Weighted cluster bounds for the t–Jz model on a chain with pentagons and five sites per cell at n = 7/10

Spin-½ electrons move on an infinite one-dimensional lattice with sites A, B, C, D and E in each cell, and the operators c are projected so that no site is doubly occupied. Each cell's bonds, with the far end's cell offset in brackets, are of four types:
  α: A–E
  β: B–C, C–B(1)
  γ: B–E, B–A(1)
  δ: C–D
Coordination numbers are 2 for A and E, 4 for B, 3 for C, and 1 for D.

  H = Σ_bonds [−t T_ij + Jz(Sᶻ_i Sᶻ_j − (1/4) n_i n_j)],

with T_ij = Σ_σ (c†_iσ c_jσ + h.c.), n_i = n_i↑ + n_i↓ and S_i the spin at i. Here t = 1 and Jz = 0.2. There are n = 7/10 electrons per site, or 7/2 per cell, with any magnetization, and e is the ground-state energy per site. How well do clusters of 2 to 9 sites bound e from below?

Bounds are rounded outwards (lower ones down, upper ones up), and levels are rounded down unless marked “about”. Unless stated otherwise, gaps and percentages come from the printed numbers.

Single bonds. Sharing each site's terms equally among its bonds writes H − μ Σ n_i, with μ = 1.8, as a sum of two-site operators h.
  α, 1 per cell (1 = A, 2 = E): h = −T_12 + 0.2 Sᶻ_1 Sᶻ_2 − 0.05 n_1 n_2 − 0.9(n_1 + n_2). With N = 0 to 2 electrons the lowest levels are 0, −1.9 and −1.9.
  β, 2 per cell (1 = B, 2 = C): h = −T_12 + 0.2 Sᶻ_1 Sᶻ_2 − 0.05 n_1 n_2 − 0.45 n_1 − 0.6 n_2. The levels are 0, −0.525 − 0.025√1609 ≥ −1.5279 and −1.15.
  γ, 2 per cell (1 = B, 2 = E): h = −T_12 + 0.2 Sᶻ_1 Sᶻ_2 − 0.05 n_1 n_2 − 0.45 n_1 − 0.9 n_2. The levels are 0, −1.7 and −1.45.
  δ, 1 per cell (1 = C, 2 = D): h = −T_12 + 0.2 Sᶻ_1 Sᶻ_2 − 0.05 n_1 n_2 − 0.6 n_1 − 1.8 n_2. The levels are 0, −1.2 − 0.2√34 ≥ −2.3662 and −2.5.
A cell has ⟨Σ n_i⟩ = 3.5, so e ≥ [−1.9 + 2 × (−1.5279) + 2 × (−1.7) − 2.5 + 1.8 × 3.5]/5 ≥ −0.9112.

Upper bounds come from trial states. Uncorrelated sites, filled at random, have energy about −0.0294. A Fermi sea with one fixed spin direction on each site (a net spin of 0.35 per site) gives e ≤ −0.5718. Matrix-product states of bond dimension 16, 40 and 100 give e ≤ −0.5933, −0.5978 and −0.5993. A gap is the distance from a lower bound to −0.5993, relative to the energy −0.0294 + 0.5993 = 0.5699 gained over the uncorrelated sites.

Anderson's clusters. Averaging a ground state over the lattice's symmetries keeps its energy and gives equivalent terms equal means. The equivalent sites are A ~ E. So if a cluster operator h has the same total coefficient, for each type of term, as one cell of H − μ Σ n_i, then 5e − 3.5μ = ⟨h⟩, which is at least the lowest level λ of h over all sectors of particle number and Sᶻ. Each bound has its own best μ, and a cluster's means refer to a mixture of the lowest states of h with the right density. Several clusters (I, II, …) may share h, and then their λ add. In equal sharing, each of them counts once for every symmetric copy that it has per cell. The table gives the lower bound on e when each total is shared equally, and when the shares are optimized. Sites are named by position, so B1 is site B of cell 1.
row | sites | shape | bonds | largest sector | equal weights | optimized | gap | seconds
(a) | B0 C0 A1; B0 C0 D0; A0 B0 E0 | path; path; path | 1β 1γ; 1β 1δ; 1α 1γ | 6 | −0.8654 | −0.8148 | 38% | 0.2
(b) | A0 B0 E0; B0 C0 D0 | path; path | 1α 1γ; 1β 1δ | 6 | −0.9064 | −0.8561 | 45% | 0.1
(c) | B0 C0 D0 A1; B0 C0 A1 E1 | path; path | 1β 1γ 1δ; 1α 1β 1γ | 12 | −0.7584 | −0.7438 | 25% | 0.3
(d) | B0 C0 A1 E1; B0 C0 D0 B1 | path; star | 1α 1β 1γ; 2β 1δ | 12 | −0.7824 | −0.7292 | 23% | 0.3
(e) | B0 C0 D0 A1 E1 | path | 1α 1β 1γ 1δ | 30 | −0.7389 | −0.7294 | 23% | 0.2
(f) | B0 C0 D0 A1 B1 E1 | 5-ring, one dangling site | 1α 2β 2γ 1δ | 90 | −0.6988 | −0.6988 | 17% | 0.1
(g) | B0 C0 D0 E0 A1 B1 E1 | 5-ring, two dangling sites | 1α 2β 3γ 1δ | 210 | −0.6851 | −0.6673 | 12% | 0.8
(h) | B0 C0 D0 A1 B1 C1 E1 A2 | 5-ring, three dangling sites | 1α 3β 3γ 1δ | 560 | −0.6782 | −0.6383 | 6.8% | 3
(i) | B0 C0 D0 A1 B1 C1 D1 E1 A2 | 5-ring, four dangling sites | 1α 3β 3γ 2δ | 1680 | −0.6664 | −0.6350 | 6.3% | 9
(j) | B0 C0 D0 A1 B1 C1 E1 A2 E2 | 5-ring, four dangling sites | 2α 3β 3γ 1δ | 1680 | −0.6660 | −0.6349 | 6.2% | 9
Optimized, (h) with 8 sites beats every equal-weight row.

Number the sites as listed, from 1. Row (b) has bonds α 13, γ 23 in I and β 12, δ 23 in II. Its optimized weights, at μ = 1.64, round to
  h on I = −T_13 − 2 T_23 + 0.2 Sᶻ_1 Sᶻ_3 + 0.4 Sᶻ_2 Sᶻ_3 − 0.05 n_1 n_3 − 0.1 n_2 n_3 − 0.33 n_1 − 2.95 n_3 − 0.64 n_2.
  h on II = −2 T_12 − T_23 + 0.4 Sᶻ_1 Sᶻ_2 + 0.2 Sᶻ_2 Sᶻ_3 − 0.1 n_1 n_2 − 0.05 n_2 n_3 − n_1 − 1.64 n_2 − 1.64 n_3.
With 0, 1, 2, … electrons the lowest levels are about 0.00, −4.30, −4.794, −4.22 on I; 0.00, −3.65, −5.226, −4.58 on II. The proved minima give e ≥ [−4.7943 − 5.2260 + 1.64 × 3.5]/5 ≥ −0.8561.

Row (c) has bonds β 12, γ 14, δ 23 in I and α 34, β 12, γ 13 in II. Its optimized weights, at μ = 0.84, round to
  h on I = −1.02 T_12 − 0.7 T_14 − T_23 + 0.44 Sᶻ_1 Sᶻ_2 + 0.24 Sᶻ_1 Sᶻ_4 + 0.2 Sᶻ_2 Sᶻ_3 − 0.01 n_1 n_2 − 0.05 n_2 n_3 − 0.11 n_4 − 0.26 n_1 − 0.58 n_2 − 0.84 n_3.
  h on II = −T_34 − 0.98 T_12 − 1.3 T_13 + 0.2 Sᶻ_3 Sᶻ_4 − 0.04 Sᶻ_1 Sᶻ_2 + 0.16 Sᶻ_1 Sᶻ_3 − 0.05 n_3 n_4 − 0.09 n_1 n_2 − 0.1 n_1 n_3 − 1.16 n_3 − 0.41 n_4 − 0.58 n_1 − 0.26 n_2.
The levels are about 0.00, −2.07, −2.975, −2.977, −2.07 on I; 0.00, −2.63, −3.679, −3.684, −2.75 on II. The proved minima give e ≥ [−2.9773 − 3.6839 + 0.84 × 3.5]/5 ≥ −0.7443. A separate certificate, not shown, has less rounded coefficients, and its own minima over all particle numbers give −0.7438.

Row (d) has bonds α 34, β 12, γ 13 in I and β 12 24, δ 23 in II. In its certificate, at μ = 0.97, h is the sum over rows of the coefficient times the average of the operators.
operators | equal share | mean at equal shares (uncertified) | optimized coefficient, rounded
T_ij on β bonds, total −2:
  I: T_12 | 1/2 | 0.50 | −1.01
  II: T_12, T_24 | 1/2 | 0.48 | −0.99
Sᶻ_i Sᶻ_j on β bonds, total 0.4:
  I: Sᶻ_1 Sᶻ_2 | 1/2 | −0.09 | −0.17
  II: Sᶻ_1 Sᶻ_2, Sᶻ_2 Sᶻ_4 | 1/2 | −0.04 | 0.57
n_i n_j on β bonds, total −0.1:
  I: n_1 n_2 | 1/2 | 0.35 | −0.37
  II: n_1 n_2, n_2 n_4 | 1/2 | 0.38 | 0.27
n_i on A and E, total −1.94:
  I: n_3 | 1/2 | 0.58 | −1.67
  I: n_4 | 1/2 | 0.81 | −0.27
n_i on B, total −0.97:
  I: n_1 | 1/2 | 0.54 | −0.74
  II: n_1, n_4 | 1/2 | 0.89 | −0.23
n_i on C, total −0.97:
  I: n_2 | 2/3 | 0.77 | 0.03
  II: n_2 | 1/3 | 0.49 | −1
The terms that leave no choice add −T_34 − 2 T_13 + 0.2 Sᶻ_3 Sᶻ_4 − 0.05 n_3 n_4 + 0.4 Sᶻ_1 Sᶻ_3 − 0.1 n_1 n_3 on I; −T_23 + 0.2 Sᶻ_2 Sᶻ_3 − 0.05 n_2 n_3 − 0.97 n_3 on II.
The levels are about 0.00, −3.56, −4.393, −4.393, −3.36 on I; 0.00, −2.12, −2.649, −2.648, −2.17 on II. The proved minima give e ≥ [−4.3930 − 2.6488 + 0.97 × 3.5]/5 ≥ −0.7294. A separate certificate with less rounded coefficients gives −0.7292. Equal weights let ⟨n_1⟩ in II exceed ⟨n_1⟩ in I by 0.35, and the optimum brings both to about 0.59.

Reweighting (d) gains 0.0532, or 29% of its gap at equal weights. By the unrounded bounds of separate runs, reweighting only n_i gives 95% of that gain, only Sᶻ_i Sᶻ_j gives 5%, only n_i n_j gives under 1% and only T_ij gives under 1%. Reweighting all but n_i gives 6%, all but Sᶻ_i Sᶻ_j gives 96%, all but n_i n_j gives over 99% and all but T_ij gives over 99%.

The gap 0.1299 of (d) splits among the terms of H by the difference of their uncertified means:
term | coefficient per site | mean in the bound | in the best trial state | part of the gap
T_ij on α bonds | −0.2 | 0.4921 | 0.5081 | −0.0032
T_ij on β bonds | −0.4 | 0.6151 | 0.4541 | 0.0644
T_ij on γ bonds | −0.4 | 0.6505 | 0.4611 | 0.0758
T_ij on δ bonds | −0.2 | 0.4339 | 0.4771 | −0.0086
Eight smaller terms, not listed, make up 0.0014. These approximate parts add up to 0.1298.

Result: −0.6349 ≤ e ≤ −0.5993, a gap of 6.2%. The lower bound comes from row (j), by a separate certificate that is not shown. The best mean-field energy found, −0.5718, is too high by 0.0275 to 0.0631.